A waveguide of width 3 with two bulges

x | 0 | 3 | 6 | 7 | 11 | 17 | 18
ceiling | 3 | 4 | 4 | 3 | 4 | 4 | 3
floor | 0 | −1 | −1 | 0 | −1 | −1 | 0

Two hard walls run straight between these heights, and level beyond them. Bound the eigenvalues λₙ of −∇² below the continuum.

Bounds are rounded outwards (lower ones down, upper ones up), and all levels with the potential V are rounded down. Gaps and percentages come from the printed numbers.

The continuum's edge is π²/9 = 1.096623. A cross-section of width w costs at least V = π²/w², so the lowest level of −f″ + Vf is a lower bound. Trial states f(x) times the local transverse ground state instead see W = V + (π²(a² + ab + b²)/3 + (a − b)²/4)/w², where a and b are the floor's and ceiling's slopes. So every level of −f″ + Wf is an upper bound (Born–Huang).

x | w | a, b | Ww²
0 to 3 | 3 to 5 | −1/3, 1/3 | 28π²/27 + 1/9 = 10.35
3 to 6 | 5 | 0, 0 | π² = 9.870
6 to 7 | 5 to 3 | 1, −1 | 4π²/3 + 1 = 14.16
7 to 11 | 3 to 5 | −1/4, 1/4 | 49π²/48 + 1/16 = 10.14
11 to 17 | 5 | 0, 0 | π² = 9.870
17 to 18 | 5 to 3 | 1, −1 | 4π²/3 + 1 = 14.16

At the energy edge − κ², the solution that decays on the left starts with f′/f = κ. By Sturm, a level lies lower exactly if f has a node or ends with f′/f < −κ. In unit steps, integrate with each step's least V at κ = 0.8, and with its largest W at κ = 0.76. The integration carries unrounded values.

to x | w there | least V | f′/f | largest W | f′/f
1 | 11/3 | 0.734 | 0.608 | 1.150 | 0.787
2 | 13/3 | 0.526 | 0.424 | 0.770 | 0.590
3 | 5 | 0.395 | 0.252 | 0.551 | 0.392
4 | 5 | 0.395 | 0.150 | 0.395 | 0.186
5 | 5 | 0.395 | 0.075 | 0.395 | 0.047
6 | 5 | 0.395 | 0.011 | 0.395 | −0.078
7 | 3 | 0.395 | −0.051 | 1.573 | 0.760
8 | 7/2 | 0.806 | 0.275 | 1.126 | 0.775
9 | 4 | 0.617 | 0.339 | 0.828 | 0.619
10 | 9/2 | 0.487 | 0.276 | 0.634 | 0.457
11 | 5 | 0.395 | 0.166 | 0.501 | 0.300
12 | 5 | 0.395 | 0.088 | 0.395 | 0.130
13 | 5 | 0.395 | 0.023 | 0.395 | 0.0003
14 | 5 | 0.395 | −0.039 | 0.395 | −0.129
15 | 5 | 0.395 | −0.107 | 0.395 | −0.299
16 | 5 | 0.395 | −0.191 | 0.395 | −0.624
17 | 5 | 0.395 | −0.315 | 0.395 | −2.160
18 | 3 | 0.395 | −0.557 | 1.573 | node

The first ends above −0.8 with no node, so no level is below 0.4566. The second has a node, so λ₁ ≤ 0.5191. These and finer steps give these levels, where with V only the first is a bound:

step | levels with V | with W
1 | 0.4610, 0.5198, 0.6677, 0.8423, 1.0148 | 0.5063, 0.6515, 0.8020, 1.096602
1/4 | 0.4738, 0.5496, 0.6992, 0.9063, 1.0519 | 0.4909, 0.6004, 0.7512, 1.0140
1/32 | 0.4776, 0.5599, 0.7100, 0.9281, 1.0642 | 0.4870, 0.5884, 0.7386, 0.9876, 1.09321

Cutting off a lead 1.5 widths down with a Robin wall of coefficient κ leaves a tail that costs at least its threshold minus κ². So λₙ is at least the smaller of that and the cut region's n-th level, which finite elements bound by Lehmann–Goerisch. The same functions, with tails that decay at the rate κ, give upper bounds. Binding is the edge minus the upper bound.

n | κ | lower | upper | binding/edge | gap/binding
1 | 0.7822 | 0.484533 | 0.484535 | 55.8% | 0.00033%
2 | 0.7184 | 0.580387 | 0.580389 | 47.1% | 0.00039%
3 | 0.6051 | 0.730286 | 0.730288 | 33.4% | 0.00055%
4 | 0.3603 | 0.966749 | 0.966754 | 11.8% | 0.0039%
5 | 0.1102 | 1.08445 | 1.08447 | 1.11% | 0.16%

Neumann cuts at x = 0 and 18 leave level 6 at or above 1.379, so exactly five levels lie below the edge. Of the binding energies of the first five, in steps of 1/32, V gives 101%, 104%, 106%, 130% and 267%, and W gives 100%, 98%, 98%, 84% and 28%.